Sums of squares for the gap of a qutrit chain with a matrix-product ground state

On an infinite chain with the states |0⟩, |1⟩, |2⟩, Ω has amplitudes ⋯A(s₁)A(s₂)⋯, where
A(0) = [[2,0], [1,1]]
A(1) = [[0,1], [0,1]]
A(2) = [[0,0], [2,2]]
In H = Σhᵢ, each h projects 2 adjacent sites on the kernel of their density matrix in Ω. Bound the bulk gap Δ.

All bounds are rounded outwards (lower ones down, upper ones up). The percentage width comes from the printed bounds.

The entries of A(s₁)A(s₂) give the 2-site states that occur in Ω:
(1,1): 4|00⟩ + |10⟩ + 2|12⟩
(1,2): 2|01⟩ + |10⟩ + |11⟩ + 2|12⟩
(2,1): 3|00⟩ + 2|02⟩ + |10⟩ + 2|12⟩ + 6|20⟩ + 4|22⟩
(2,2): |00⟩ + 2|01⟩ + 2|02⟩ + |10⟩ + |11⟩ + 2|12⟩ + 2|20⟩ + 4|21⟩ + 4|22⟩
They span 4 of 9 dimensions. Products of length 2 span all 2×2 matrices and 3 sites have exactly 4 zero-energy states. So on any longer stretch those differ only by their end indices, and Ω is the infinite chain's only one. The range of h is the orthogonal complement, spanned by these vectors:
|02⟩ − |20⟩ − |21⟩ + |22⟩
|01⟩ − 2|11⟩
2|02⟩ − |22⟩
2|10⟩ − |12⟩
2|00⟩ + 3|01⟩ + |02⟩ − 2|10⟩ + 2|11⟩ − 3|12⟩ − |21⟩

The transfer map E(X) = ΣA(s)XA(s)ᵀ is [[4,0,0,1], [2,2,0,1], [2,0,2,1], [5,5,5,6]] on X₁₁,X₁₂,X₂₁,X₂₂. From (x − 1)(x − 2)²(x − 9) = 0 its top eigenvalue is λ = 9, with left eigenvector L = [[11,5], [5,7]] and right R = [[1,1], [1,5]]. The next in modulus is 2, so the correlation length is 0.665.

One site has density matrix [[35,26,38], [26,35,36], [38,36,56]]/126. A single mode Σₓe^(ikx)(Oₓ − ⟨O⟩)Ω is orthogonal to Ω, so Δ is at most its energy f/S, where f and S are the Fourier sums over all x of ⟨O₀†HOₓ⟩ and of the connected Cₓ = ⟨O₀†Oₓ⟩. Cₓ and S come from unrounded values:
O | ⟨O⟩ | C₀, C₁, C₂ | f | k | S | Δ ≤
|0⟩⟨0| | 5/18 | 65/324, 1/36, 1/324 | 0.23435 + 0.0092721 cos k | 0 | 341/1296 | 0.926
|0⟩⟨1| | 13/63 | 0.235, 125/3969, 0.00641 | 0.2816 − 0.005088 cos k | 0 | 0.3145 | 0.880
|0⟩⟨2| | 19/63 | 0.353, −67/3969, −0.00669 | 0.514 − 0.0599 cos k | π/3 | 0.347 | 1.40
|1⟩⟨0| | 13/63 | 0.235, 125/3969, 0.00641 | 0.2609 + 0.01110 cos k | 0 | 0.3145 | 0.865
|1⟩⟨1| | 5/18 | 65/324, −5/108, −5/972 | 0.184 − 0.115 cos k | 0 | 125/1296 | 0.716
|1⟩⟨2| | 2/7 | 160/441, 20/441, 68/3969 | 0.3840 + 0.04352 cos k | 0 | 0.4998 | 0.856
|2⟩⟨0| | 19/63 | 0.187, −67/3969, −0.00669 | 0.20552 − 0.10258 cos k | 0 | 0.13491 | 0.764
|2⟩⟨1| | 2/7 | 173/882, 20/441, 68/3969 | 0.2019 − 0.02942 cos k | 0 | 0.3332 | 0.518
|2⟩⟨2| | 4/9 | 20/81, 0, 0 | 0.2734 − 0.03835 cos k | 0 | 20/81 | 0.952
Optimizing a plane wave of one tensor B that replaces the A's on 1, 2, 3, 4, 5 sites (8, 24, 72, 216, 648 parameters, 2 s) gives Δ ≤ 0.2894, 0.28696, 0.28677, 0.28675, 0.28674 at k = 0.

Lower bounds. Let εₘ be the least nonzero level of m consecutive terms with open ends. Terms more than 1 apart commute, so their products are ≥ 0, and ‖h‖ ≤ 1. Squaring the block and adding its translates, as Knabe did, then gives Δ ≥ (mεₘ − 1)/(m − 1). Gosset and Mozgunov's weights j(m + 1 − j) on the terms give (25/21)(ε₄ − 1/5) at m = 4. More flexibly, a semidefinite program makes Σᵢⱼhᵢhⱼ/(m − |i − j|) − γΣhᵢ/m + Y⊗1 − 1⊗Y ≥ 0 on the block, where Y acts on the excited states of m − 1 terms, within each class of strings that they connect. Over all translates Y cancels and only distant products are missing, so H² ≥ γH and Δ ≥ γ.
m | largest matrix | εₘ ≥ | Knabe | Gosset–Mozgunov | unknowns in Y | γ | seconds
2 | 27 | 0.3484 | none | none | 15 | 0.140 | 0.01
3 | 81 | 0.2882 | none | none | 276 | 0.2810 | 0.1
4 | 243 | 0.2849 | 0.0465 | 0.101 | 3003 | 0.28618 | 11

What mattered at m = 3. Each version of that inequality is limited by a worst block state (uncertified), whose products at distance 0, 1, … add up to about the best γ, in units of its energy. With Y = 0 it has 18, 51, 31% of its energy on successive terms, whereas Y forces equal shares.
version | products by distance | γ
Y = 0 | 1.000, −1.073, 0.026 | none
no products beyond distance 1 | 1.000, −0.821 | 0.179
full | 1.000, −0.731, 0.012 | 0.2810

So 0.28618 ≤ Δ ≤ 0.28674, a width of 0.20% of the upper bound. A ring of 9 sites has gap 0.28672 (uncertified).